Ranking 5 shapes of H₅⁴⁺

Shape I: Sites 1–5 are fixed at (0,0,1), (0,1,1), (1,1,0), (1,1,1) and (2,1,1), in units of 1.8.
Shape II: Sites 1–5 are fixed at (0,0,1), (0,1,0), (1,1,1), (2,1,0) and (2,2,1), in units of 1.8/√2.
Shape III: Sites 1–5 are fixed at (0,1,0), (1,0,1), (2,1,0), (3,0,1) and (3,2,1), in units of 1.8/√3.
Shape IV: Sites 1–5 are fixed at (0,1,1), (1,0,1), (1,1,0), (2,1,1) and (3,2,1), in units of 1.8/√2.
Shape V: Sites 1–5 are fixed at (0,1,2), (1,0,1), (2,1,0), (3,2,1) and (4,3,0), in units of 1.8/√3.
Each site holds a proton. An electron in ℝ³ has H = −½Δ − Σ Zᵢ/rᵢ in atomic units, Zᵢ being the 5 charges and rᵢ its distances to them. How do I, II, III, IV and V rank by the ground energy E, and by E + U with the nuclear repulsion U?

Bounds are rounded outwards (lower ones down, upper ones up). Differences and the percentage come from the printed bounds.

First, each one's point group, its repulsion, and the upper bound from an atomic orbital exp(−Zᵢrᵢ) on the best site:
I (C₁): U = 4/1.8 + 3/√6.48 + 1/√9.72 + 1/3.6 + 1/√16.2 is in [4.247713, 4.247714]. Site 4 feels the potential 3/1.8 + 1/2.55 ≈ 2.06, and gives E ≤ −2.42.
II (C₂): U = 6/1.8 + 1/√6.48 + 2/√9.72 + 1/3.6 is in [4.645448, 4.645449]. Site 3 feels the potential 4/1.8 ≈ 2.22, and gives E ≤ −2.55.
III (C₁): U = 4/1.8 + 3/√4.32 + 1/√8.64 + 2/√11.88 is in [4.586063, 4.586064]. Site 3 feels the potential 3/1.8 + 1/2.08 ≈ 2.15, and gives E ≤ −2.49.
IV (C₁): U = 6/1.8 + 1/√6.48 + 1/√9.72 + 1/3.6 + 1/√16.2 is in [4.573150, 4.573151]. Site 4 is as in I.
V (C₁): U = 4/1.8 + 3/√8.64 + 1/√11.88 + 1/√20.52 + 1/√25.92 is in [3.950146, 3.950147]. Site 3 feels the potential 2/1.8 + 2/2.94 ≈ 1.79, and gives E ≤ −2.19.

By Lieb's monotonicity theorem, E can't fall if none of the 10 distances shrinks.
E(II) ≤ E(I): sending II's sites 1–5 to I's 1, 2, 4, 3, 5 stretches R₁₃ from 1.8 to 2.55, R₁₅ from 3.6 to 4.02, R₂₅ from 3.12 to 3.6 and R₄₅ from 1.8 to 2.55.
E(II) ≤ E(V): going from one to the other stretches R₁₃ from 1.8 to 2.94, R₁₄ from 3.12 to 3.45, R₁₅ from 3.6 to 5.09, R₂₄ from 2.55 to 2.94, R₂₅ from 3.12 to 4.53 and R₃₅ from 1.8 to 2.94.

Write E = −k²/2. Relative to −½Δ + k²/2, each k/rᵢ has the eigenvalue 1/n on the nth shell of Sturmians (hydrogen orbitals with exponent k) about its site. Raising these to 1/(N+1) past shell N can only strengthen the attraction, and dropping them only weaken it, so finite matrices enclose E (Birman–Schwinger). The table has these enclosures, and how many of the 10 pairs they order.
N | I | II | III | IV | V | by E | by E+U | time
2 | [−3.06, −1.78] | [−3.15, −1.95] | [−3.13, −1.94] | [−3.17, −1.97] | [−3.01, −1.62] | 0 | 0 | 0.2 s
4 | [−2.66, −2.50] | [−2.82, −2.69] | [−2.80, −2.68] | [−2.82, −2.64] | [−2.50, −2.24] | 5 | 6 | 0.3 s
6 | [−2.626, −2.595] | [−2.791, −2.765] | [−2.778, −2.753] | [−2.786, −2.752] | [−2.450, −2.400] | 7 | 9 | 0.8 s
9 | [−2.6179, −2.6081] | [−2.7840, −2.7755] | [−2.7716, −2.7630] | [−2.7782, −2.7687] | [−2.439, −2.425] | 8 | 10 | 7.7 s

N = 9 leaves open II/IV, III/IV in E. The ground state is invariant under its point group, and the same shells give a floor ρ under the second invariant level. So an invariant Gaussian trial function with variance σ² has Temple's E ≥ ⟨H⟩ − σ²/(ρ − ⟨H⟩).
II: 295 functions (16 s) give E ≤ ⟨H⟩ ≤ −2.7808935 and σ² ≤ 5.26×10⁻⁵; with ρ = −1.91, E(II) ≥ −2.7808935 − 5.26×10⁻⁵/0.8708935 ≥ −2.780954.
III: 565 functions (24 s) give E ≤ ⟨H⟩ ≤ −2.7684766 and σ² ≤ 4.77×10⁻⁵; with ρ = −2.2, E(III) ≥ −2.7684766 − 4.77×10⁻⁵/0.5684766 ≥ −2.768561.
IV: 565 functions (24 s) give E ≤ ⟨H⟩ ≤ −2.7746997 and σ² ≤ 3.69×10⁻⁵; with ρ = −2.19, E(IV) ≥ −2.7746997 − 3.69×10⁻⁵/0.5846997 ≥ −2.774763.

With the best bounds above, the differences in E are IV − II in [0.00613, 0.00626], III − IV in [0.00613, 0.00629], I − III in [0.1505, 0.1605] and V − I in [0.169, 0.193]. So II < IV < III < I < V. The widest enclosure is 4.1% of the least difference between II and V, 0.3418935. Despite a smaller U, IV binds the electron better than III. The single orbitals wrongly put III below IV. The differences in E + U are I − V in [0.104, 0.129], IV − I in [0.1587, 0.1687], III − IV in [0.01905, 0.01921] and II − III in [0.04690, 0.04706]. So V < I < IV < III < II.